Periodic minorants for the fluxonium potential 0.25φ² + cos φ − 0.5 cos 2φ

A Josephson junction shunted by an inductor, at half a flux quantum, has H = 4n² + V in units of its charging energy, with V = 0.25φ² + cos φ − 0.5 cos 2φ. Here n = −i d/dφ, and φ runs over the whole line. Bound the two lowest levels, E₀ and E₁.

Bounds, including those on π² and E₁ − E₀, are rounded outwards (lower ones down, upper ones up). Gaps come from the printed numbers.

Replacing the cosines by −1.5 leaves an oscillator of frequency 2, so E₀ ≥ −0.50 and E₁ ≥ 1.50. To do better, take a whole number M, put z = cos(φ/M), and keep the first J of the positive terms in φ² = M²[2(1 − z) + (1/3)(1 − z)² + (4/45)(1 − z)³ + …], for |φ| ≤ πM. Neumann cuts at ±πM only lower the levels, so in each parity the lesser of the inner level and the least V outside is a lower bound. With M = 2, V > 8.3 outside, as π² > 9.8, and J = 1 gives V ≥ −4z⁴ + 6z² − 2z + 0.5 inside. The inner problem's lowest even and odd states ψ have the sign of a factor G, so μₜ = ∫zᵗGψ dφ are moments of a positive measure (Handy and Bessis). Write (H − E)Gh(z) = GR, with primes for d/dz. Then ∫GRψ dφ = 0 is their recursion.
For E₀, with G = 1 and μ₀ = 1:
  R = (z² − 1)h″ + zh′ + (−4z⁴ + 6z² − 2z + 0.5 − E)h
  −4μₜ₊₄ + 6μₜ₊₂ − 2μₜ₊₁ + [0.5(2t² + 1) − E]μₜ − t(t − 1)μₜ₋₂ = 0
  μ₄ = 0.125 − 0.25E − 0.5μ₁ + 1.5μ₂
  μ₅ = 0.375μ₁ − 0.25Eμ₁ − 0.5μ₂ + 1.5μ₃
  μ₆ = (−5 − 6E − 12μ₁ + 54μ₂ − 4Eμ₂ − 8μ₃)/16
At E = 1.13,
  h = −z⁶ + 10z⁵ + 17z⁴ − 18.6z³ − 22z² + 60.8z + 69.4
  h′ = −6z⁵ + 50z⁴ + 68z³ − 55.8z² − 44z + 60.8
  h″ = −30z⁴ + 200z³ + 204z² − 111.6z − 44
  R = 4z¹⁰ − 40z⁹ − 74z⁸ + 136.4z⁷ + 134.63z⁶ − 145.1z⁵ − 81.11z⁴ + 53.118z³ + 16.66z² − 4.704z + 0.278
R is positive for −1 < z < 1, with minimum 0.018 at z ≈ 0.103. As h > 0 too, the local energy E + R/h exceeds E, and E₀ > 1.13 (Barta).
For E₁, with G = sin(φ/4) and μ₀ = 1:
  R = (z² − 1)h″ + (2z + 1)h′ + (−4z⁴ + 6z² − 2z + 0.75 − E)h
  −4μₜ₊₄ + 6μₜ₊₂ − 2μₜ₊₁ + [0.25(4t² + 4t + 3) − E]μₜ + tμₜ₋₁ − t(t − 1)μₜ₋₂ = 0
  μ₄ = (3 − 4E − 8μ₁ + 24μ₂)/16
  μ₅ = (4 + 11μ₁ − 4Eμ₁ − 8μ₂ + 24μ₃)/16
  μ₆ = (−7 − 12E − 8μ₁ + 126μ₂ − 8Eμ₂ − 16μ₃)/32
At E = 2.124,
  h = −z⁶ + 1000z⁵ + 1200z⁴ − 2300z³ − 1750z² + 6830z + 7474
  h′ = −6z⁵ + 5000z⁴ + 4800z³ − 6900z² − 3500z + 6830
  h″ = −30z⁴ + 20000z³ + 14400z² − 13800z − 3500
  R = 4z¹⁰ − 4000z⁹ − 4806z⁸ + 15202z⁷ + 12159.374z⁶ − 14900z⁵ − 8414.8z⁴ + 4840.2z³ + 1788.5z² − 372.42z + 60.724
R is positive for −1 < z < 1. Also h > 0, so E₁ > 2.124.

The table has the best bounds found for other M and J too, each with an exactly checked h. Diagonalization guides the choice of M, E and the highest moment, and the times leave out the lower orders run first. The gap is from E₀'s lower bound to its best upper bound, which is given below, relative to E₁ − E₀ ≈ 1.32.

M | J | highest moment in either parity | E₀ ≥ | E₁ ≥ | gap | seconds
2 | 1 | 12 | 1.13 | 2.14 | 0.11 | 0.2
2 | 2 | 16 | 1.237 | 2.43 | 0.031 | 0.2
3 | 1 | 20 | 1.222 | 2.42 | 0.043 | 0.4
3 | 3 | 24 | 1.2764 | 2.5916 | 0.0014 | 0.5
4 | 4 | 32 | 1.278161 | 2.59932 | 5.1×10⁻⁵ | 1
5 | 8 | 40 | 1.278228049 | 2.59965539 | 5.1×10⁻⁸ | 3

For M = 3 and J = 3 the potential is −16z⁶ + 24z⁴ + 3.8z³ − 7.65z² − 9.6z + 5.95. Moments up to z⁸, z¹², z¹⁶, z²⁰ and z²⁴ give E₀ ≥ 0.75, 1.212, 1.2722, 1.2763 and 1.2764.

From above, a Gaussian of variance v, and φ times it, have the energies
  1/v + 0.25v + exp(−0.5v) − 0.5 exp(−2v)
  3/v + 0.75v + (1 − v) exp(−0.5v) − 0.5(1 − 4v) exp(−2v)

oscillator states of each parity | v | E₀ ≤ | E₁ ≤
1 | 3 | 1.306 | 2.82
4 | 1 | 1.2793 | 2.6042
12 | 1 | 1.278228117 | 2.59965613
45 | 0.8 | 1.278228116 | 2.59965613

So the best bounds put the transition energy E₁ − E₀ in [1.321427274, 1.321428081].